Raising a lower bound with dressed operators: the valence electrons of CCl at 1.59 Å

CCl, with its nuclei 1.59 Å apart along z. We keep 11 electrons in 8 delocalized ROHF/cc-pVDZ orbitals of the doublet, named by their main parts, and freeze the other 12. Filled in the mean field: 1 = s(Cl) + σ(C–Cl), 2 = s(Cl) − s(C) − σ(C–Cl), 3 = px(Cl), 4 = py(Cl), 5 = s(C) − σ(C–Cl). Half filled: 6 = px(C). Empty: 7 = py(C), 8 = σ*(C–Cl).

Let a_p and b_p remove an up and a down electron from orbital p, and E_pq = a_p†a_q + b_p†b_q. Then H = Σ h_pq E_pq + ½ Σ (pq|rs) (E_pq E_rs − δ_qr E_ps) is defined by these rounded integrals, with h_pq = h_qp and (pq|rs) = (qp|rs) = (rs|pq). Any others are set to zero. That can drop small repulsion integrals. With that and the rounding, this H is only a model of the active space. Energies are in millihartree.
h11 = −5562, h22 = −4795, h33 = −4601, h44 = −4594, h55 = −4124, h66 = −4040, h77 = −4103, h88 = −4293, h12 = 151, h15 = 329, h18 = 179, h25 = −289, h28 = 283, h47 = 75, h58 = −238
(11|11) = 579, (11|22) = 475, (11|33) = 498, (11|44) = 497, (11|55) = 382, (11|66) = 395, (11|77) = 403, (11|88) = 511, (22|22) = 469, (22|33) = 430, (22|44) = 426, (22|55) = 387, (22|66) = 397, (22|77) = 405, (22|88) = 459, (33|33) = 509, (33|44) = 450, (33|55) = 320, (33|66) = 333, (33|77) = 324, (33|88) = 415, (44|44) = 496, (44|55) = 325, (44|66) = 326, (44|77) = 348, (44|88) = 419, (55|55) = 508, (55|66) = 469, (55|77) = 485, (55|88) = 454, (66|66) = 534, (66|77) = 497, (66|88) = 471, (77|77) = 567, (77|88) = 485, (88|88) = 551
(12|12) = 110, (13|13) = 91, (14|14) = 91, (15|15) = 40, (16|16) = 23, (17|17) = 23, (18|18) = 72, (23|23) = 38, (24|24) = 36, (25|25) = 89, (26|26) = 56, (27|27) = 54, (28|28) = 71, (34|34) = 26, (36|36) = 46, (38|38) = 21, (45|45) = 10, (47|47) = 56, (48|48) = 21, (56|56) = 51, (57|57) = 55, (58|58) = 72, (67|67) = 26, (68|68) = 29, (78|78) = 31
(11|12) = −27, (11|15) = −73, (11|18) = −48, (11|25) = 68, (11|28) = −39, (11|36) = −15, (11|47) = −30, (11|58) = 59, (22|15) = −15, (22|18) = 10, (22|25) = 50, (22|28) = −17, (22|36) = −11, (22|47) = −15, (22|58) = 31, (33|12) = 38, (33|15) = −37, (33|18) = −55, (33|25) = 72, (33|36) = −50, (33|47) = −50, (33|58) = 64, (44|12) = 28, (44|15) = −38, (44|18) = −52, (44|25) = 66, (44|36) = −33, (44|47) = −57, (44|58) = 60, (55|12) = −69, (55|18) = 18, (55|25) = −74, (55|28) = −35, (55|36) = 48, (55|47) = 51, (55|58) = −70, (66|12) = −94, (66|15) = −11, (66|18) = 45, (66|25) = −69, (66|28) = −82, (66|36) = 70, (66|47) = 63, (66|58) = −48, (77|12) = −97, (77|15) = −11, (77|18) = 45, (77|25) = −74, (77|28) = −85, (77|36) = 61, (77|47) = 78, (77|58) = −52, (88|12) = −78, (88|15) = −51, (88|18) = 14, (88|28) = −76, (88|36) = 30, (88|47) = 26
(12|15) = 35, (12|18) = −27, (12|25) = 53, (12|28) = 70, (12|36) = −59, (12|47) = −61, (12|58) = 41, (13|23) = 31, (13|26) = −43, (13|38) = −26, (13|68) = 18, (14|17) = −10, (14|24) = 25, (14|27) = −42, (14|48) = −25, (14|57) = 12, (14|78) = 25, (15|18) = 23, (15|25) = −14, (15|28) = 22, (15|58) = −13, (16|23) = −22, (16|26) = −21, (16|56) = 21, (16|68) = 18, (17|24) = −23, (17|27) = −18, (17|48) = 13, (17|57) = 20, (17|78) = 15, (18|25) = −20, (18|28) = −30, (18|36) = 28, (18|47) = 37, (18|58) = −33, (23|56) = −14, (24|57) = −15, (25|28) = 28, (25|36) = −45, (25|47) = −51, (25|58) = 66, (26|56) = −36, (26|68) = −26, (27|45) = −10, (27|57) = −40, (27|78) = −27, (28|36) = −36, (28|47) = −37, (28|58) = 22, (36|47) = 40, (36|58) = −34, (45|57) = 10, (47|58) = −40, (57|78) = 10

E₀ is the lowest energy of this finite-basis H for 11 electrons with total spin 1/2. ⟨H⟩ is linear in the moments γ_pq = ⟨E_pq⟩ and Γ(pq|rs) = ⟨E_pq E_rs⟩ − δ_qr γ_ps, the spin-free one- and two-electron reduced density matrices (RDMs). As H is real, we can take the state to be real, with γ_pq = γ_qp and Γ(pq|rs) = Γ(rs|pq) = Γ(qp|sr). Minimizing ⟨H⟩ over all values of the moments that meet a chosen set of necessary conditions is a semidefinite program, and gives a lower bound (the variational 2-RDM method, or bootstrap).

Our operators are the excitations E_pq, the triplet excitations M_pq = √6 b_p†a_q, the singlet pairs S_pq = b_q a_p + b_p a_q, the triplet pairs T_pq = √6 a_q a_p, the hole pairs S† and T†, and c_p = √2 a_p and c†. The square roots only clear fractions. Averaging a state over all directions of its spin leaves γ and Γ unchanged, so we always do so, for trial states too. Then γ and Γ determine the averages of our operators' products. Normal ordering gives
⟨S_pq†S_rs⟩ = Γ(pr|qs) + Γ(ps|qr)
⟨T_pq†T_rs⟩ = Γ(pr|qs) − Γ(ps|qr)
For holes, add 2δ_pq w_rs + 2δ_rs w_pq − δ_ps w_rq − δ_rq w_ps to each Γ(pq|rs), where w = δ − γ.

The N-representability conditions that we impose are:
- Sum rules, two for the number of electrons and one for the total spin: Σ γ_pp = 11, Σ_r Γ(pq|rr) = 10γ_pq and Σ Γ(pq|qp) = −40.
- Box bounds: 0 ≤ γ_pp ≤ 2, 0 ≤ Γ(pp|qq) ≤ 4, and any other γ is within ±1 and Γ within ±2.
- ⟨A†A⟩ ≥ 0 for each single operator A above.
- The square O†O has ⟨O†O⟩ ≥ 0 for every real combination O of the operators in a chosen basis, so that their moment matrix ⟨A†B⟩ is positive semidefinite. It has a block for each type of operator, and the constant 1 counts as type E. Complete blocks give the P (S, T), Q (S†, T†) and G (E, M) conditions.

This H is small enough to diagonalize, so we do that first. To make a trial state, we take the main kets of the exact lowest state, and optimize and round their amplitudes. This trial state, which we don't normalize, gives an upper bound. In its kets, pq creates the singlet pair a_p†b_q† + a_q†b_p†, pp creates a_p†b_p†, and a lone p creates a_p†.
ψ = 200|11 22 33 44 55 6⟩ − 19|11 22 33 44 77 6⟩ − 10|11 22 33 44 88 6⟩ − 10|11 22 33 55 77 6⟩ − 10|11 25 33 44 77 6⟩ + 9|11 22 33 47 55 6⟩ − 9|11 33 44 55 77 6⟩ + 7|11 22 33 47 58 6⟩ + 7|11 22 47 55 66 3⟩ − 7|11 33 44 55 88 6⟩ + 6|11 26 33 44 55 8⟩ − 5|11 22 44 55 66 3⟩ − 5|11 22 44 58 66 3⟩ + 5|11 28 33 47 55 6⟩ − 5|22 33 44 55 88 6⟩ − 4|11 22 33 44 58 6⟩ − 4|11 28 44 55 66 3⟩ − 4|15 22 33 44 88 6⟩ − 3|11 22 44 55 88 6⟩ + 3|11 25 33 44 88 6⟩ − 3|12 33 44 55 88 6⟩ + 3|15 22 33 44 77 6⟩ + 3|18 22 44 55 66 3⟩ + 3|22 33 44 55 68 1⟩ − 2|11 22 33 55 88 6⟩ − 2|11 22 33 58 77 6⟩ − 2|11 22 55 66 77 3⟩ + 2|11 33 44 77 88 6⟩ − 2|12 33 44 55 77 6⟩ + 2|14 22 33 55 78 6⟩ − 2|18 22 33 47 55 6⟩ − 2|22 33 44 55 77 6⟩ + |11 22 47 58 66 3⟩ − |11 25 33 47 88 6⟩
Its energy is U ≈ −29517.559, and its correlation energy, counted from its first ket, is 49. The orbitals hold 1.99, 1.98, 1.99, 1.98, 1.96, 1.01, 0.05 and 0.03 electrons, each rounded separately. By the gap we mean U minus the lower bound, and by a gain or loss a rise or fall of the lower bound. We also solve with complete blocks beforehand, and use that bound and E₀ to judge our progress and decide when to stop.

We start with these operators in the basis:
Complete blocks: E, M
The bound is then −29587.6.

The solver's cost grows with the size of the moment matrix, so here we add dressed operators: fixed combinations of up to 4 terms, each of which takes only one row. To find candidates, we take the matrix that each block would have if it were complete, as 1 − θ times its value at the minimizer plus θ times its value in ψ. We search it for small submatrices with a negative eigenvalue, and round the lowest eigenvectors of the most promising. There are three ways to use each: imposing only its own square, adding it to the basis as one operator, so that it can mix with the others in its block, and adding each of its terms separately. Each way includes the one before. At each step we try each candidate as one operator, and keep the one that gains most. Afterwards we compare the three ways for the winner and a random sample of the others. Choices are made before rounding, and ties or very near ties are broken arbitrarily. Gains, losses and computed bounds follow from the rounded gaps, so a very small gain or loss shows as zero. Moments, matrix entries, weights and other diagnostics are each rounded from unrounded values, so they can disagree in the last digits, or show as zero when small. Numbers are computed in floating point unless they are called proved. Proved bounds are rounded outwards, and the windows between them come from the printed numbers, as do percentages. By the minimizer we mean the optimal moments, taken near their analytic centre if they aren't unique.

The dual solution is a certificate: it writes ⟨H⟩ as the bound plus nonnegative terms, such as weighted squares. A term's slack is its value in ψ, so the slacks add up to the gap and show where the bound, or ψ, falls short. In a tight certificate, an operator's square can therefore have a large weight only if the operator nearly annihilates ψ. A certificate's split into squares isn't unique, so squares that we quote in different places can come from different splits. If a square averages to −v at the minimizer, forcing it up to zero should raise the bound by about kv²/2, where k is its stiffness. A new operator often gains more than that, since it allows other squares too. One extra solve gives the stiffness of every square: 1/k = gᵀ(∇²Φ)⁻¹g, where g is the gradient of that average with respect to the independent moments, and Φ = −μ Σ log det is the interior-point solver's barrier, summed over the blocks and scalar inequalities, at the central path's point with μ = gap/200.

Step 1. The gap is 70.0. We try 10 candidates, and show 4.
Slack in each block or other part of the certificate, leaving out any that rounds to zero: single operators 2, E 42, M 26.
Terms with most slack, taking at most one from each block: the square of E26 − 0.84 E56 − 0.54 E16 − 0.46 E13 + … with weight 57 has 10; the square of M26 − 0.77 M56 − 0.53 M16 − 0.29 M68 + … with weight 13 has 6.
The off-diagonal moments that lower the minimizer's energy most, relative to ψ, are γ58 = 0.01 (−0.03 in ψ; coefficient −476 in ⟨H⟩, counting every term with this moment), Γ(47|74) = −0.33 (−0.02 in ψ; coefficient 56 in ⟨H⟩) and Γ(27|72) = −0.36 (−0.04 in ψ; coefficient 54 in ⟨H⟩).
The minimizer has γ77 = 0.40 (0.05 in ψ) and Γ(44|66) = 1.44 (1.99 in ψ). For A = T37† and B = T46†,
⟨A†A⟩ = 6 − 3γ33 − 3γ77 + Γ(33|77) − Γ(37|73) = 0
⟨A†B⟩ = Γ(34|76) − Γ(36|74) = −0.08, ⟨B†B⟩ = 6 − 3γ44 − 3γ66 + Γ(44|66) − Γ(46|64) = 0
So O = A + B has ⟨O†O⟩ = −0.16, against 0.005 in ψ.
θ | O | ⟨O†O⟩ | in ψ | k | kv²/2 | gain from its square | as one operator | as separate terms
0 | S66 + S77 + 0.3 S55 | −1.9 | 0.23 | 12 | 22 | 9.8 | 9.8 | 10.0
0 | S66 + S77 | −1.5 | 0.10 | 13 | 15 | 7.2 | 7.2 | 7.3
0.7 | S66 + S77 + 0.2 S55 | −1.8 | 0.11 | 13 | 21 | 9.5 | 9.5 | 10.0
0 | T37† + T46† | −0.16 | 0.005 | 38 | 0.5 | 1.7 | 1.7 | 1.7
We keep S66 + S77 + 0.3 S55. Since S77 takes an electron from the nearly empty py(C), it nearly annihilates ψ, and its square averages to only 0.075 there.

Step 2. The gap is 60.2. We try 12 candidates, and show 5.
The minimizer has Γ(56|56) = −0.23 (0.00 in ψ; coefficient 51 in ⟨H⟩), γ55 = 1.92, γ66 = 0.91, Γ(55|55) = 1.89 and Γ(66|66) = 0. For O = S55† + 0.7 S66†,
⟨O†O⟩ = [4 − 4γ55 + 2Γ(55|55)] + 0.49[4 − 4γ66 + 2Γ(66|66)] + 2.8Γ(56|56) = 0.10 + 0.18 − 0.64 = −0.36, against 0.044 in ψ.
θ | O | ⟨O†O⟩ | in ψ | k | kv²/2 | gain from its square | as one operator | as separate terms
0.7 | S66 + 0.9 S88 + 0.1 S55 | −0.41 | 0.047 | 16 | 1.3 | 1.0 | 1.9 | 2.4
0 | S55† + 0.7 S66† | −0.36 | 0.044 | 18 | 1.2 | 1.2 | 1.2 | 1.5
0.7 | S55† + 0.8 S66† + 0.7 S22† + 0.2 S77† | −0.93 | 0.043 | 9.3 | 4.0 | 3.3 | 3.3 | 6.3
0 | S55† + 0.9 S66† + 0.7 S22† | −0.77 | 0.083 | 6.9 | 2.0 | 1.8 | 1.8 | 2.5
0.7 | T37† + 0.9 T46† | −0.14 | 0.003 | 54 | 0.5 | 1.7 | 1.7 | 1.9
We keep S55† + 0.8 S66† + 0.7 S22† + 0.2 S77†. To see why S55† and S77† go together, note that S55†|11 22 33 44 77 6⟩ = S77†|11 22 33 44 55 6⟩. These kets have amplitudes −19 and 200 in ψ, so they cancel in S55† + 0.095 S77†. Its square averages to 0.010 in ψ, against 0.044 for S55† alone.

Step 3. The gap is 56.9. We try 10 candidates, and show 4.
The minimizer has γ77 = 0.37 (0.05 in ψ) and Γ(44|66) = 1.48 (1.99 in ψ). For A = T37† and B = T46†,
⟨A†A⟩ = 6 − 3γ33 − 3γ77 + Γ(33|77) − Γ(37|73) = 0
⟨A†B⟩ = Γ(34|76) − Γ(36|74) = −0.09, ⟨B†B⟩ = 6 − 3γ44 − 3γ66 + Γ(44|66) − Γ(46|64) = 0
So O = A + B has ⟨O†O⟩ = −0.18, against 0.005 in ψ.
θ | O | ⟨O†O⟩ | in ψ | k | kv²/2 | gain from its square | as one operator | as separate terms
0 | S33† − 0.8 S25† + 0.6 S66† + 0.5 S11† | −0.50 | 0.009 | 16 | 2.0 | 1.7 | 1.7 | 13.3
0 | S55† + 0.8 S22† + 0.3 S77† + 0.2 S88† | −0.38 | 0.17 | 34 | 2.5 | 2.6 | 6.3 | 9.0
0 | T37† + T46† | −0.18 | 0.005 | 43 | 0.7 | 2.0 | 2.0 | 2.1
0.7 | T37† + 0.9 T46† | −0.16 | 0.003 | 52 | 0.7 | 1.9 | 1.9 | 2.1
We keep S55† + 0.8 S22† + 0.3 S77† + 0.2 S88†. Since S22† puts an electron into the nearly full orbital 2, it nearly annihilates ψ, and its square averages to only 0.013 there.

Step 4. The gap is 50.6. We try 12 candidates, and show 5.
Slack by part: single operators 3, E 27, M 18, S 1, S† 2.
Off the diagonal, the energy is lowered most by γ58 = 0.02 (−0.03 in ψ; coefficient −476 in ⟨H⟩), Γ(26|56) = 0.17 (0.00 in ψ; coefficient −72 in ⟨H⟩) and Γ(27|57) = 0.23 (0.10 in ψ; coefficient −80 in ⟨H⟩).
The minimizer has Γ(26|56) = 0.17 (0.00 in ψ; coefficient −72 in ⟨H⟩), Γ(67|67) = −0.06 (0.00 in ψ; coefficient 26 in ⟨H⟩), Γ(27|57) = 0.23 (0.10 in ψ; coefficient −80 in ⟨H⟩), Γ(22|55) = 3.88, Γ(25|52) = −1.94, Γ(66|66) = 0.00 and Γ(77|77) = 0.01. For O = S77 + 0.9 S66 − 0.4 S25,
⟨O†O⟩ = 2Γ(77|77) + 1.62Γ(66|66) + 0.16[Γ(22|55) + Γ(25|52)] + 3.6Γ(67|67) − 1.6Γ(27|57) − 1.44Γ(26|56) = 0.02 + 0.00 + 0.31 − 0.22 − 0.37 − 0.24 = −0.50, against 0.25 in ψ.
θ | O | ⟨O†O⟩ | in ψ | k | kv²/2 | gain from its square | as one operator | as separate terms
0 | S77 + 0.9 S66 − 0.4 S25 | −0.50 | 0.25 | 27 | 3.4 | 2.0 | 2.1 | 2.6
0.7 | S66 + 0.8 S88 + 0.6 S77 + 0.1 S55 | −0.47 | 0.049 | 19 | 2.1 | 2.3 | 2.3 | 2.4
0 | S25† − 0.5 S66† | −0.20 | 0.011 | 89 | 1.8 | 2.0 | 11.2 | 13.0
0.7 | S25† − 0.6 S66† | −0.21 | 0.011 | 51 | 1.1 | 1.4 | 10.5 | 13.0
0 | S25† − 0.9 S33† − 0.8 S66† | −0.61 | 0.010 | 11 | 2.0 | 2.3 | 6.9 | 14.5
We keep S25† − 0.5 S66†.

Step 5. The gap is 39.4. We try 10 candidates, and show 6.
Terms with most slack: the square of E33 + 0.95 E44 + 0.79 E11 − 6.93 + … with weight 133 has 7; the square of S25† − 0.86 S55† − 0.7 S22† − 0.37 S66† + … with weight 37 has 5; the square of M16 − 0.31 M26 + 0.18 M13 + 0.17 M38 + … with weight 39 has 2.3.
The minimizer has Γ(67|67) = −0.068 (0.00 in ψ; coefficient 26 in ⟨H⟩), Γ(66|66) = 0 and Γ(77|77) = 0.03. For O = S66 + 0.8 S77,
⟨O†O⟩ = 2Γ(66|66) + 1.28Γ(77|77) + 3.2Γ(67|67) = 0.000 + 0.038 − 0.218 = −0.180, against 0.070 in ψ.
θ | O | ⟨O†O⟩ | in ψ | k | kv²/2 | gain from its square | as one operator | as separate terms
0 | S66 + 0.8 S77 + 0.4 S88 + 0.1 S15 | −0.29 | 0.10 | 19 | 0.8 | 0.8 | 0.8 | 1.0
0 | S66 + 0.8 S77 | −0.18 | 0.070 | 32 | 0.5 | 0.5 | 0.5 | 0.6
0 | S33† + 0.7 S15† + 0.6 S66† | −0.27 | <0.001 | 23 | 0.8 | 0.8 | 2.0 | 5.4
0 | S44† + 0.1 S77† | −0.042 | 0.012 | 870 | 0.8 | 0.7 | 1.4 | 1.7
0 | T37† + T46† | −0.14 | 0.005 | 64 | 0.6 | 1.6 | 1.6 | 1.6
0.7 | T37† + 0.9 T46† | −0.12 | 0.003 | 79 | 0.6 | 1.5 | 1.5 | 1.6
We keep S33† + 0.7 S15† + 0.6 S66†.

Step 6. The gap is 37.4. We try 12 candidates, and show 5.
Slack by part: single operators 2.6, E 18.5, M 9.8, S 0.6, S† 5.9.
Off the diagonal, the energy is lowered most by Γ(57|75) = −0.25 (−0.03 in ψ; coefficient 55 in ⟨H⟩), Γ(27|72) = −0.26 (−0.04 in ψ; coefficient 54 in ⟨H⟩), Γ(47|74) = −0.21 (−0.02 in ψ; coefficient 56 in ⟨H⟩) and Γ(36|47) = −0.17 (−0.07 in ψ; coefficient 80 in ⟨H⟩).
The minimizer has Γ(44|44) = 1.906 (1.97 in ψ), Γ(47|47) = −0.18 (−0.09 in ψ; coefficient 56 in ⟨H⟩), Γ(24|24) = −0.014 (0.005 in ψ; coefficient 36 in ⟨H⟩), γ22 = 1.977, γ44 = 1.953, γ77 = 0.28, Γ(22|22) = 1.97, Γ(27|27) = −0.13 and Γ(77|77) = 0.02. For O = S44† + 0.6 S22† + 0.2 S77†,
⟨O†O⟩ = [4 − 4γ44 + 2Γ(44|44)] + 0.36[4 − 4γ22 + 2Γ(22|22)] + 0.04[4 − 4γ77 + 2Γ(77|77)] + 2.4Γ(24|24) + 0.8Γ(47|47) + 0.48Γ(27|27) = 0.000 + 0.012 + 0.117 − 0.034 − 0.144 − 0.062 = −0.111, against 0.065 in ψ.
θ | O | ⟨O†O⟩ | in ψ | k | kv²/2 | gain from its square | as one operator | as separate terms
0 | S66 + 0.8 S77 | −0.18 | 0.070 | 30 | 0.5 | 0.5 | 0.5 | 0.6
0.7 | S66 + 0.7 S77 + 0.6 S88 + 0.1 S55 | −0.27 | 0.050 | 16 | 0.6 | 0.7 | 0.7 | 0.7
0 | S66 + 0.8 S77 + 0.6 S88 + 0.1 S22 | −0.33 | 0.094 | 12 | 0.7 | 0.8 | 0.9 | 0.9
0 | S44† + 0.6 S22† + 0.2 S77† | −0.11 | 0.065 | 100 | 0.6 | 0.8 | 1.5 | 3.7
0.7 | S44† + 0.8 S22† + 0.1 S77† + 0.1 S88† | −0.15 | 0.018 | 84 | 0.9 | 1.4 | 2.2 | 6.0
We keep S44† + 0.8 S22† + 0.1 S77† + 0.1 S88†. Note that S44†|11 22 33 55 77 6⟩ = S77†|11 22 33 44 55 6⟩. These kets have amplitudes −10 and 200 in ψ, so they cancel in S44† + 0.05 S77†. Its square averages to 0.0019 in ψ, against 0.011 for S44† alone.

Step 7. The gap is 35.2. We try 11 candidates, and show 5.
The minimizer has Γ(67|67) = −0.056 (0.00 in ψ; coefficient 26 in ⟨H⟩), Γ(68|68) = −0.036 (0.00 in ψ; coefficient 29 in ⟨H⟩), Γ(78|78) = −0.024 (0.010 in ψ; coefficient 31 in ⟨H⟩), Γ(55|55) = 1.94, Γ(56|56) = 0.01, Γ(57|57) = −0.16, Γ(58|58) = −0.12, Γ(66|66) = 0, Γ(77|77) = 0.03 and Γ(88|88) = 0.04. For O = S66 + 0.9 S77 + 0.7 S88 + 0.1 S55,
⟨O†O⟩ = 2Γ(66|66) + 1.62Γ(77|77) + 0.98Γ(88|88) + 0.02Γ(55|55) + 3.6Γ(67|67) + 2.8Γ(68|68) + 0.4Γ(56|56) + 2.52Γ(78|78) + 0.36Γ(57|57) + 0.28Γ(58|58) = 0.13 (diagonal) − 0.45 (cross terms) = −0.32, against 0.067 in ψ.
θ | O | ⟨O†O⟩ | in ψ | k | kv²/2 | gain from its square | as one operator | as separate terms
0 | S66 + 0.9 S77 + 0.7 S88 + 0.1 S55 | −0.32 | 0.067 | 10 | 0.5 | 0.7 | 0.7 | 0.7
0 | S66 + 0.8 S77 + 0.6 S88 | −0.25 | 0.10 | 13 | 0.4 | 0.6 | 0.7 | 0.7
0.7 | S44† − 0.8 S15† − 0.7 S22† − 0.4 S66† | −0.18 | 0.002 | 21 | 0.3 | 0.4 | 0.7 | 4.5
0 | T37† + T46† | −0.12 | 0.005 | 71 | 0.5 | 1.5 | 1.5 | 1.5
0.7 | T37† + 0.9 T46† | −0.10 | 0.003 | 87 | 0.4 | 1.5 | 1.5 | 1.5
We keep T37† + 0.9 T46†.

Step 8. The gap is 33.7. We try 13 candidates, and show 6.
The minimizer has Γ(67|67) = −0.065 (0.00 in ψ; coefficient 26 in ⟨H⟩), Γ(68|68) = −0.035 (0.00 in ψ; coefficient 29 in ⟨H⟩), Γ(78|78) = −0.03 (0.01 in ψ; coefficient 31 in ⟨H⟩), Γ(22|22) = 1.97, Γ(26|26) = −0.06, Γ(27|27) = −0.09, Γ(28|28) = −0.10, Γ(66|66) = 0, Γ(77|77) = 0.04 and Γ(88|88) = 0.03. For O = S66 + 0.8 S77 + 0.6 S88 + 0.1 S22,
⟨O†O⟩ = 2Γ(66|66) + 1.28Γ(77|77) + 0.72Γ(88|88) + 0.02Γ(22|22) + 3.2Γ(67|67) + 2.4Γ(68|68) + 0.4Γ(26|26) + 1.92Γ(78|78) + 0.32Γ(27|27) + 0.24Γ(28|28) = 0.11 (diagonal) − 0.43 (cross terms) = −0.32, against 0.094 in ψ.
θ | O | ⟨O†O⟩ | in ψ | k | kv²/2 | gain from its square | as one operator | as separate terms
0 | S66 + 0.8 S77 + 0.6 S88 + 0.1 S22 | −0.32 | 0.094 | 13 | 0.7 | 0.8 | 0.9 | 1.0
0.7 | S66 + 0.7 S77 + 0.7 S88 + 0.1 S55 | −0.30 | 0.052 | 14 | 0.6 | 0.7 | 0.8 | 0.8
0 | S66 + 0.7 S77 + 0.5 S88 | −0.23 | 0.079 | 20 | 0.5 | 0.7 | 0.8 | 0.8
0.7 | S44† − 0.7 S22† − 0.3 S66† | −0.095 | 0.0034 | 43 | 0.2 | 0.3 | 0.5 | 3.9
0.7 | T57† + 0.7 T17† − 0.7 T27† + 0.5 T45† | −0.093 | 0.012 | 34 | 0.1 | 0.6 | 0.6 | 0.8
0.7 | T34† + 0.05 T67† | −0.021 | 0.0014 | 1800 | 0.4 | 0.5 | 0.5 | 0.6
We keep S66 + 0.8 S77 + 0.6 S88 + 0.1 S22.

Step 9. The gap is 32.8. We try 12 candidates, and show 5.
The minimizer has Γ(44|44) = 1.92 (1.97 in ψ) and Γ(14|14) = −0.006 (0.001 in ψ; coefficient 91 in ⟨H⟩). For A = S44†, B = S11†, C = S77† and D = S88†,
⟨A†A⟩ = 4 − 4γ44 + 2Γ(44|44) = 0.003
⟨A†B⟩ = 2Γ(14|14) = −0.012, ⟨B†B⟩ = 4 − 4γ11 + 2Γ(11|11) = 0.014
⟨A†C⟩ = 2Γ(47|47) = −0.24, ⟨B†C⟩ = 2Γ(17|17) = −0.16, ⟨C†C⟩ = 4 − 4γ77 + 2Γ(77|77) = 3.01
⟨A†D⟩ = 2Γ(48|48) = −0.12, ⟨B†D⟩ = 2Γ(18|18) = −0.25, ⟨C†D⟩ = 2Γ(78|78) = −0.03, ⟨D†D⟩ = 4 − 4γ88 + 2Γ(88|88) = 3.86
So O = A + 0.9B + 0.1C + 0.1D has ⟨O†O⟩ = −0.085, against 0.027 in ψ.
θ | O | ⟨O†O⟩ | in ψ | k | kv²/2 | gain from its square | as one operator | as separate terms
0 | S44† − 0.7 S22† − 0.3 S66† | −0.088 | 0.0034 | 42 | 0.2 | 0.2 | 0.5 | 4.2
0 | S44† + 0.9 S11† + 0.1 S77† + 0.1 S88† | −0.085 | 0.027 | 120 | 0.4 | 0.7 | 1.1 | 6.7
0 | T34† + 0.1 T67† | −0.027 | 0.013 | 770 | 0.3 | 0.5 | 0.5 | 0.6
0.7 | T57† + 0.7 T17† − 0.7 T27† + 0.5 T45† | −0.10 | 0.012 | 34 | 0.2 | 0.6 | 0.6 | 0.8
0 | T27† − 0.9 T57† | −0.057 | 0.012 | 66 | 0.1 | 0.3 | 0.3 | 0.4
We keep S44† + 0.9 S11† + 0.1 S77† + 0.1 S88†.

Step 10. The gap is 31.7. We try 12 candidates, and show 5.
The minimizer has Γ(46|46) = 0.08 (0.00 in ψ; coefficient 0 in ⟨H⟩) and Γ(16|56) = −0.07 (0.00 in ψ; coefficient 42 in ⟨H⟩). For A = S15†, B = S44† and C = S66†,
⟨A†A⟩ = 2 − γ11 − γ55 + Γ(11|55) + Γ(15|51) = 0.01
⟨A†B⟩ = 2Γ(14|54) = 0.009, ⟨B†B⟩ = 4 − 4γ44 + 2Γ(44|44) = 0.02
⟨A†C⟩ = 2Γ(16|56) = −0.14, ⟨B†C⟩ = 2Γ(46|46) = 0.16, ⟨C†C⟩ = 4 − 4γ66 + 2Γ(66|66) = 0.71
So O = A − B + 0.4C has ⟨O†O⟩ = −0.11, against 0.009 in ψ.
θ | O | ⟨O†O⟩ | in ψ | k | kv²/2 | gain from its square | as one operator | as separate terms
0 | S44† − 0.8 S15† − 0.6 S22† − 0.4 S66† | −0.15 | 0.002 | 34 | 0.4 | 0.4 | 0.7 | 6.7
0 | S15† − S44† + 0.4 S66† | −0.11 | 0.009 | 42 | 0.3 | 0.3 | 0.4 | 5.8
0 | T34† + 0.1 T67† | −0.025 | 0.013 | 840 | 0.3 | 0.5 | 0.5 | 0.6
0.7 | T34† + 0.05 T67† | −0.020 | 0.0014 | 2100 | 0.4 | 0.6 | 0.6 | 0.6
0 | T27† − 0.9 T57† | −0.052 | 0.012 | 71 | 0.1 | 0.3 | 0.3 | 0.4
We keep S44† − 0.8 S15† − 0.6 S22† − 0.4 S66†.

Step 11. The gap is 31.0. We try 13 candidates, and show 6.
The minimizer has Γ(26|56) = 0.06 (0.00 in ψ; coefficient −72 in ⟨H⟩) and Γ(16|26) = 0.06 (0.00 in ψ; coefficient −42 in ⟨H⟩). For A = S25†, B = S12†, C = S66† and D = S77†,
⟨A†A⟩ = 2 − γ22 − γ55 + Γ(22|55) + Γ(25|52) = 0.011
⟨A†B⟩ = −γ15 + Γ(12|25) + Γ(15|22) = −0.002, ⟨B†B⟩ = 2 − γ11 − γ22 + Γ(11|22) + Γ(12|21) = 0.011
⟨A†C⟩ = 2Γ(26|56) = 0.11, ⟨B†C⟩ = 2Γ(16|26) = 0.12, ⟨C†C⟩ = 4 − 4γ66 + 2Γ(66|66) = 0.80
⟨A†D⟩ = 2Γ(27|57) = 0.22, ⟨B†D⟩ = 2Γ(17|27) = 0.13, ⟨C†D⟩ = 2Γ(67|67) = 0.02, ⟨D†D⟩ = 4 − 4γ77 + 2Γ(77|77) = 2.97
So O = A + 0.8B − 0.2C − 0.1D has ⟨O†O⟩ = −0.070, against 0.0075 in ψ.
θ | O | ⟨O†O⟩ | in ψ | k | kv²/2 | gain from its square | as one operator | as separate terms
0 | S66 + 0.3 S47 | −0.028 | 0.028 | 22 | <0.1 | 0.0 | 0.0 | 0.0
0.7 | S88 + 0.8 S77 + 0.13 S55 + 0.08 S22 | −0.073 | 0.027 | 17 | <0.1 | 0.0 | 0.0 | 0.0
0 | S25† + 0.8 S12† − 0.2 S66† − 0.1 S77† | −0.070 | 0.0075 | 470 | 1.2 | 1.5 | 2.6 | 7.9
0.7 | S25† + 0.8 S12† − 0.3 S66† − 0.07 S77† | −0.068 | 0.0011 | 260 | 0.6 | 0.6 | 2.5 | 7.9
0 | T27† − 0.9 T57† | −0.059 | 0.012 | 72 | 0.1 | 0.3 | 0.3 | 0.5
0.7 | T57† − 0.8 T27† + 0.6 T17† + 0.4 T45† | −0.10 | 0.013 | 38 | 0.2 | 0.6 | 0.6 | 0.8
We keep S25† + 0.8 S12† − 0.2 S66† − 0.1 S77†. Note that S25†|11 25 33 44 77 6⟩ = −S77†|11 22 33 44 55 6⟩. These kets have amplitudes −10 and 200 in ψ, so they cancel in S25† − 0.05 S77†. Its square averages to 0.0013 in ψ, against 0.011 for S25† alone.

Step 12. The gap is 28.41. We try 13 candidates, and show 6.
Terms with most slack: the square of S25† − 0.89 S22† − 0.76 S55† − 0.45 S66† + … with weight 32 has 7; the square of E33 + 0.93 E44 + 0.9 E11 − 7.37 + … with weight 128 has 5; the square of M18 − 0.87 M28 − 0.7 M88 − 0.56 M22 + … with weight 43 has 2.3.
The minimizer has Γ(56|56) = −0.04 (0.00 in ψ; coefficient 51 in ⟨H⟩) and γ77 = 0.23 (0.05 in ψ). For A = S25†, B = S55†, C = S66† and D = S77†,
⟨A†A⟩ = 2 − γ22 − γ55 + Γ(22|55) + Γ(25|52) = 0.011
⟨A†B⟩ = −2γ25 + 2Γ(25|55) = −0.008, ⟨B†B⟩ = 4 − 4γ55 + 2Γ(55|55) = 0.040
⟨A†C⟩ = 2Γ(26|56) = 0.067, ⟨B†C⟩ = 2Γ(56|56) = −0.086, ⟨C†C⟩ = 4 − 4γ66 + 2Γ(66|66) = 0.64
⟨A†D⟩ = 2Γ(27|57) = 0.206, ⟨B†D⟩ = 2Γ(57|57) = −0.326, ⟨C†D⟩ = 2Γ(67|67) = 0.06, ⟨D†D⟩ = 4 − 4γ77 + 2Γ(77|77) = 3.13
So O = A − 0.9B − 0.2C − 0.2D has ⟨O†O⟩ = −0.044, against 0.021 in ψ.
θ | O | ⟨O†O⟩ | in ψ | k | kv²/2 | gain from its square | as one operator | as separate terms
0 | S66 − 0.7 S77 | −0.064 | 0.059 | 6.9 | 0.01 | 0.03 | 0.04 | 0.16
0 | S15† + 0.8 S55† + 0.2 S66† + 0.1 S77† | −0.050 | 0.0023 | 200 | 0.25 | 0.38 | 1.56 | 7.01
0.7 | S15† + 0.7 S55† + 0.2 S66† + 0.1 S77† | −0.046 | 0.0026 | 250 | 0.26 | 0.36 | 1.35 | 7.01
0 | S25† − 0.9 S55† − 0.2 S66† − 0.2 S77† | −0.044 | 0.021 | 280 | 0.27 | 0.41 | 2.94 | 7.01
0.7 | T34† + 0.05 T67† | −0.018 | 0.0014 | 2500 | 0.41 | 0.59 | 0.67 | 0.69
0.7 | T57† + 0.7 T17† − 0.7 T27† + 0.4 T45† | −0.085 | 0.011 | 41 | 0.15 | 0.50 | 0.50 | 0.61
We keep S25† − 0.9 S55† − 0.2 S66† − 0.2 S77†.

Step 13. The gap is 25.47. We try 15 candidates, and show 6.
Off the diagonal, the energy is lowered most by Γ(36|47) = −0.14 (−0.07 in ψ; coefficient 80 in ⟨H⟩), Γ(57|75) = −0.13 (−0.03 in ψ; coefficient 55 in ⟨H⟩), Γ(27|72) = −0.13 (−0.04 in ψ; coefficient 54 in ⟨H⟩) and Γ(47|74) = −0.10 (−0.02 in ψ; coefficient 56 in ⟨H⟩).
θ | O | ⟨O†O⟩ | in ψ | k | kv²/2 | gain from its square | as one operator | as separate terms
0.7 | S66 + 0.7 S88 − 0.5 S77 + 0.1 S25 | −0.19 | 0.031 | 6.4 | 0.12 | 0.17 | 0.21 | 0.45
0.7 | S66 + 0.7 S88 − 0.4 S77 | −0.18 | 0.035 | 7.8 | 0.13 | 0.19 | 0.26 | 0.41
0 | S66 + 0.8 S88 | −0.13 | 0.038 | 14 | 0.12 | 0.17 | 0.25 | 0.35
0 | S14† + 0.07 S78† | −0.0078 | 0.0031 | 6700 | 0.20 | 0.26 | 0.26 | 0.28
0 | S33† + 0.6 S11† + 0.3 S66† + 0.1 S88† | −0.063 | 0.020 | 130 | 0.26 | 0.37 | 1.64 | 4.07
0.7 | T34† + 0.05 T67† | −0.018 | 0.0014 | 2700 | 0.44 | 0.54 | 0.59 | 0.61
We keep S33† + 0.6 S11† + 0.3 S66† + 0.1 S88†.

Step 14. The gap is 23.83. We try 12 candidates, and show 4.
Slack by part: single operators 1.1, E 11.4, M 7.6, S 0.1, S† 3.5, T† 0.1.
θ | O | ⟨O†O⟩ | in ψ | k | kv²/2 | gain from its square | as one operator | as separate terms
0.7 | S66 + 0.7 S88 − 0.4 S77 | −0.17 | 0.035 | 8.0 | 0.12 | 0.16 | 0.25 | 0.45
0 | S14† + 0.1 S78† | −0.0077 | 0.010 | 4500 | 0.13 | 0.19 | 0.19 | 0.37
0 | S55† + 0.4 S66† + 0.1 S77† + 0.1 S88† | −0.047 | 0.011 | 110 | 0.12 | 0.15 | 2.43 | 2.43
0 | S14† + 0.5 S24† + 0.06 S78† | −0.014 | 0.0035 | 2700 | 0.26 | 0.44 | 0.44 | 0.55
We keep S55† + 0.4 S66† + 0.1 S77† + 0.1 S88†.

Step 15. The gap is 21.40. We try 14 candidates, and show 5.
θ | O | ⟨O†O⟩ | in ψ | k | kv²/2 | gain from its square | as one operator | as separate terms
0 | S26† − S56† − 0.5 S16† − 0.2 S68† | −0.078 | 0.057 | 120 | 0.37 | 0.34 | 0.34 | 0.42
0 | S56† − 0.8 S26† | −0.037 | 0.028 | 290 | 0.20 | 0.19 | 0.19 | 0.21
0 | S26† − 0.9 S56† − 0.1 S68† | −0.054 | 0.031 | 220 | 0.32 | 0.33 | 0.33 | 0.36
0 | T34† + 0.1 T67† | −0.019 | 0.013 | 1100 | 0.20 | 0.35 | 0.35 | 0.66
0.7 | T34† + 0.05 T67† | −0.017 | 0.0014 | 3200 | 0.46 | 0.63 | 0.64 | 0.66
We keep T34† + 0.05 T67†.

Step 16. The gap is 20.76. We try 15 candidates, and show 5.
Terms with most slack: the square of E33 + 0.94 E44 + 0.84 E11 − 7.43 + … with weight 126 has 3.8; the square of M18 − 0.81 M28 − 0.72 M88 − 0.52 M22 + … with weight 43 has 2.7; the square of S25† − 0.86 S22† − 0.82 S55† − 0.54 S11† + … with weight 48 has 1.9.
θ | O | ⟨O†O⟩ | in ψ | k | kv²/2 | gain from its square | as one operator | as separate terms
0.7 | S88 + 0.9 S66 + 0.06 S55 | −0.12 | 0.034 | 13 | 0.09 | 0.08 | 0.20 | 0.33
0 | S14† + 0.1 S78† | −0.0086 | 0.010 | 4700 | 0.17 | 0.22 | 0.22 | 0.42
0.7 | S14† + 0.5 S24† + 0.03 S78† | −0.014 | 0.0003 | 4200 | 0.41 | 0.61 | 0.61 | 0.69
0 | S14† + 0.4 S24† + 0.06 S78† | −0.014 | 0.0031 | 4500 | 0.44 | 0.64 | 0.64 | 0.69
0 | T17† + T48† − 0.8 T57† − 0.6 T27† | −0.073 | 0.026 | 52 | 0.14 | 0.23 | 0.23 | 0.28
We keep S14† + 0.4 S24† + 0.06 S78†. Note that S14†|14 22 33 55 78 6⟩ = −2 S78†|11 22 33 44 55 6⟩ and S14†|18 22 33 47 55 6⟩ = S78†|11 22 33 44 55 6⟩. In ψ, |14 22 33 55 78 6⟩, |18 22 33 47 55 6⟩ and |11 22 33 44 55 6⟩ have amplitudes 2, −2 and 200, so they cancel in S14† + 0.03 S78†. Its square averages to 0.000016 in ψ, against 0.0017 for S14† alone.

Step 17. The gap is 20.12. We try 12 candidates, and show 6.
θ | O | ⟨O†O⟩ | in ψ | k | kv²/2 | gain from its square | as one operator | as separate terms
0 | S88 + 0.9 S66 | −0.080 | 0.043 | 13 | 0.04 | 0.04 | 0.15 | 0.29
0.7 | S44† + 0.7 S36† − 0.4 S47† − 0.3 S55† | −0.025 | 0.0016 | 38 | 0.01 | 0.00 | 0.03 | 0.53
0.7 | S13† + 0.8 S23† | −0.012 | <0.0001 | 2200 | 0.16 | 0.33 | 0.33 | 0.35
0 | T26† − 0.6 T38† + 0.4 T56† − 0.05 T68† | −0.031 | 0.013 | 280 | 0.13 | 0.20 | 0.20 | 0.21
0 | T18† − 0.9 T28† − 0.6 T58† | −0.037 | 0.0087 | 380 | 0.26 | 0.46 | 0.46 | 0.77
0.7 | T23† − T35† + 0.6 T16† + 0.06 T68† | −0.033 | 0.0021 | 160 | 0.09 | 0.19 | 0.19 | 0.27
We keep T18† − 0.9 T28† − 0.6 T58†.

Step 18. The gap is 19.66. We try 12 candidates, and show 5.
θ | O | ⟨O†O⟩ | in ψ | k | kv²/2 | gain from its square | as one operator | as separate terms
0 | S88 + 0.9 S66 | −0.080 | 0.043 | 14 | 0.04 | 0.04 | 0.14 | 0.37
0.7 | S44† + 0.7 S36† − 0.4 S47† − 0.3 S55† | −0.035 | 0.0016 | 40 | 0.02 | 0.00 | 0.02 | 0.52
0 | S26† − S56† − 0.6 S13† − 0.1 S68† | −0.087 | 0.034 | 110 | 0.42 | 0.45 | 0.45 | 0.50
0 | S26† − S56† − 0.1 S68† | −0.062 | 0.035 | 160 | 0.31 | 0.29 | 0.29 | 0.29
0 | T24† − 0.8 T45† | −0.028 | 0.017 | 250 | 0.10 | 0.14 | 0.14 | 0.15
We keep S26† − S56† − 0.6 S13† − 0.1 S68†.

With 18 dressed operators, the bound is −29536.77 and the gap is 19.21. We stop here to keep the program small. The operators' squares alone would leave a gap of 38.8, and their separate terms (30 operators) would leave 18.39.
For comparison, a greedy search with up to 18 plain operators, which also adds many operators at once and prunes them, picks these, with the gap after each: S66 and S77 → 62.7; S22†, S25†, S55†, S66†, S77† and S88† → 36.0; S11†, S33† and S44† → 28.99; S12† → 27.07; S15† → 23.98; T37† and T46† → 22.07; S88 → 21.47; S47† → 21.07; S18† → 20.66.

Completing every block, which gives all of P, Q and G, would leave a gap of 11.80. Adding the T1 and T2 conditions as well, ⟨O†O + OO†⟩ ≥ 0 for every cubic O, would leave 3.12.

The sum-of-squares certificate for the conditions that we chose, rounded to rational numbers and verified in exact arithmetic, proves E₀ ≥ −29536.77. These are some of its main squares:
weight | operator | slack
161 | E28 + 0.73 E58 + 0.45 E44 − 3.28 + … | 1.4
129 | E18 − 0.43 E58 − 0.43 E88 + 2.77 + … | 0.6
111 | E47 − 0.65 E33 + 0.56 E36 + 3.82 + … | 1.5
55 | E88 + 0.87 E11 + 0.78 E33 − 6.17 + … | 1.2
53 | S11† + 0.53 S22† + 0.44 S33† + 0.38 S12† + … | 0.4
52 | S25† + 0.91 S12† − 0.67 S55† − 0.6 S15† + … | 0.6

With the trial state, we have proved −29536.77 ≤ E₀ ≤ −29517.55, a window of 19.22, or 39% of ψ's correlation energy. Our earlier diagonalization gave E₀ ≈ −29519.11, so the lower bound is off by 17.66 and the upper by 1.56.